Three lower bounds compared for a Coulomb-plus-quadratic potential in three dimensions

(a) A particle in three dimensions has H = −∇² + V with V = r²/10 − 2/r (ħ²/2m = 1). E₀ is its lowest energy. Bound E₀ by a solvable potential, by a factorization and by Temple's inequality.
(b) E₀ is its lowest energy with angular momentum ℓ = 1. The rest is as in (a).

Bounds are rounded outwards (lower ones down, upper ones up), and energy variances are rounded up. Gaps, percentages and ratios of misses come from the rounded numbers as printed.

(a) The ground state has no node, so work among radial states. Here ∇²ψ = ψ″ + 2ψ′/r, with weight r².

The Coulomb potential V₀ = −9/(4r) has levels eₙ = −81/(64(n + 1)²). Since
  r(V − V₀ − 9/26) = r³/10 − 9r/26 + 1/4 = (r − 1)²(r/10 + 4/65) + (9/65)(r − 7/6)² ≥ 0
min–max gives E₀ ≥ −81/64 + 9/26 = −765/832.

For real W(r), integrating ‖ψ′ + Wψ‖² by parts gives H = A†A + U, with A = d/dr + W and U = V + div W − W², where div W = W′ + 2W/r (it is enough to treat ψ that vanish near r = 0). As A†A ≥ 0, E₀ ≥ inf U, and a number lies under U if the difference can be written with no negative term. With W = br + a, U = (1/10 − b²)r² − 2abr + 3b − a² + (2a − 2)/r, and inf U is largest near a = 1.00 and b = 0.114. For W = r/8 + 1,
  div W = 3/8 + 2/r and W² = r²/64 + r/4 + 1
  U = 27r²/320 − r/4 − 5/8
  U + 13/16 = 27r²/320 − r/4 + 3/16 = (1/12)(r − 3/2)² + r²/960 ≥ 0
so E₀ ≥ −13/16 = −0.8125.

Let E₁ be the next level in this sector. The Coulomb potential V₀ = −4/r has levels eₙ = −4/(n + 1)². Since
  r(V − V₀ − 11/8) = r³/10 − 11r/8 + 2 = (1/10)r(r − 5/2)² + (1/2)(r − 2)² ≥ 0
min–max gives E₁ ≥ −1 + 11/8 = 3/8. If E₁ ≥ ρ, then (H − E₀)(H − ρ) ≥ 0, so a state of mean energy η < ρ and variance σ² gives Temple's bounds η − σ²/(ρ − η) ≤ E₀ ≤ η.

For ψ = (1 + r/2)φ with φ = e^(−3r/2), (H + 1)ψ = (r³/20 + r²/10 − 5r/8 + 3/4)φ. Averaging over the normalized φ², ⟨rⁿ⁺¹⟩/⟨rⁿ⟩ = (n + 3)/3, so ⟨r⟩ = 1, ⟨r²⟩ = 4/3, ⟨r³⟩ = 20/9, ⟨r⁴⟩ = 40/9, ⟨r⁵⟩ = 280/27 and ⟨r⁶⟩ = 2240/81. Then
  ‖ψ‖² = ⟨r²/4 + r + 1⟩ = 1/3 + 1 + 1 = 7/3
  (ψ, (H + 1)ψ) = ⟨r⁴/40 + r³/10 − 17r²/80 − r/4 + 3/4⟩ = 1/9 + 2/9 − 17/60 − 1/4 + 3/4 = 11/20
  ‖(H + 1)ψ‖² = ⟨r⁶/400 + r⁵/100 − 21r⁴/400 − r³/20 + 173r²/320 − 15r/16 + 9/16⟩ = 28/405 + 14/135 − 7/30 − 1/9 + 173/240 − 15/16 + 9/16 = 1129/6480
so η = −1 + (11/20)/(7/3) = −107/140 and σ² = (1129/6480)/(7/3) − (33/140)² = 632/33075. Thus E₀ ≥ −107/140 − (632/33075)/(3/8 + 107/140) > −0.7811.

So −0.7811 ≤ E₀ ≤ −0.7642, a gap of 1.3% of the kinetic energy (1.35). Numerically (uncertified) E₀ ≈ −0.76882. On the same scale the lower bounds −0.9195, −0.8125 and −0.7811 miss it by 11%, 3.2% and 0.91%, and the upper by 0.34%. Here Temple's inequality comes 0.04368/0.01228 ≈ 3.6 times closer than the factorization.

(b) Writing ψ = rYf(r), with Y a spherical harmonic, makes f a radial function in 5 dimensions, with ∇²f = f″ + 4f′/r and weight r⁴.

The isotonic potential V₀ = 25r²/256 − 27/(16r²) has levels eₙ = (5/16)(4n + 7/2). Since
  r²(V − V₀ + 3/5) = 3r⁴/1280 + 3r²/5 − 2r + 27/16 = (16/27)(r − 27/16)² + 3r⁴/1280 + r²/135 ≥ 0
min–max gives E₀ ≥ 35/32 − 3/5 = 79/160.

For real W(r), integrating ‖f′ + Wf‖² by parts gives H = A†A + U, with A = d/dr + W and U = V + div W − W², where div W = W′ + 4W/r (it is enough to treat f that vanish near r = 0). With W = br + a, U = (1/10 − b²)r² − 2abr + 5b − a² + (4a − 2)/r, and inf U is largest near a = 0.500 and b = 0.228. For W = 9r/40 + 1/2,
  div W = 9/8 + 2/r and W² = 81r²/1600 + 9r/40 + 1/4
  U = 79r²/1600 − 9r/40 + 7/8
  U − 391/632 = 79r²/1600 − 9r/40 + 81/316 = (79/1600)(r − 180/79)² ≥ 0
so E₀ ≥ 391/632 > 0.618.

The isotonic potential V₀ = 25r²/256 − 407/(256r²) has levels eₙ = (5/16)(4n + 29/8). Since
  r²(V − V₀ + 2/3) = 3r⁴/1280 + 2r²/3 − 2r + 407/256 = (256/407)(r − 407/256)² + 3r⁴/1280 + 46r²/1221 ≥ 0
min–max gives E₁ ≥ 305/128 − 2/3 = 659/384 > 5/3.

For f = (1 + 2r)φ with φ = e^(−3r/2), (H − 1)f = (r³/5 + r²/10 − 13r/2 + 43/4 − 4/r)φ. Averaging over the normalized φ², ⟨rⁿ⁺¹⟩/⟨rⁿ⟩ = (n + 5)/3, so ⟨1/r²⟩ = 3/4, ⟨1/r⟩ = 3/4, ⟨r⟩ = 5/3, ⟨r²⟩ = 10/3, ⟨r³⟩ = 70/9, ⟨r⁴⟩ = 560/27, ⟨r⁵⟩ = 560/9 and ⟨r⁶⟩ = 5600/27. Then
  ‖f‖² = ⟨4r² + 4r + 1⟩ = 40/3 + 20/3 + 1 = 21
  (f, (H − 1)f) = ⟨2r⁴/5 + 2r³/5 − 129r²/10 + 15r + 11/4 − 4/r⟩ = 224/27 + 28/9 − 43 + 25 + 11/4 − 3 = −739/108
  ‖(H − 1)f‖² = ⟨r⁶/25 + r⁵/25 − 259r⁴/100 + 3r³ + 214r²/5 − 2811r/20 + 2681/16 − 86/r + 16/r²⟩ = 224/27 + 112/45 − 7252/135 + 70/3 + 428/3 − 937/4 + 2681/16 − 129/2 + 12 = 931/240
so η = 1 + (−739/108)/21 = 1529/2268 and σ² = (931/240)/21 − (739/2268)² < 0.0786. Thus E₀ ≥ 1529/2268 − 0.0786/(5/3 − 1529/2268) > 0.594.

So 0.618 ≤ E₀ ≤ 0.675, a gap of 5.2% of the kinetic energy (1.09). Numerically (uncertified) E₀ ≈ 0.6523. On the same scale the lower bounds 0.493, 0.618 and 0.594 miss it by 15%, 3.1% and 5.3%, and the upper by 2.1%. Here the factorization comes 0.0583/0.0343 ≈ 1.7 times closer than Temple's inequality.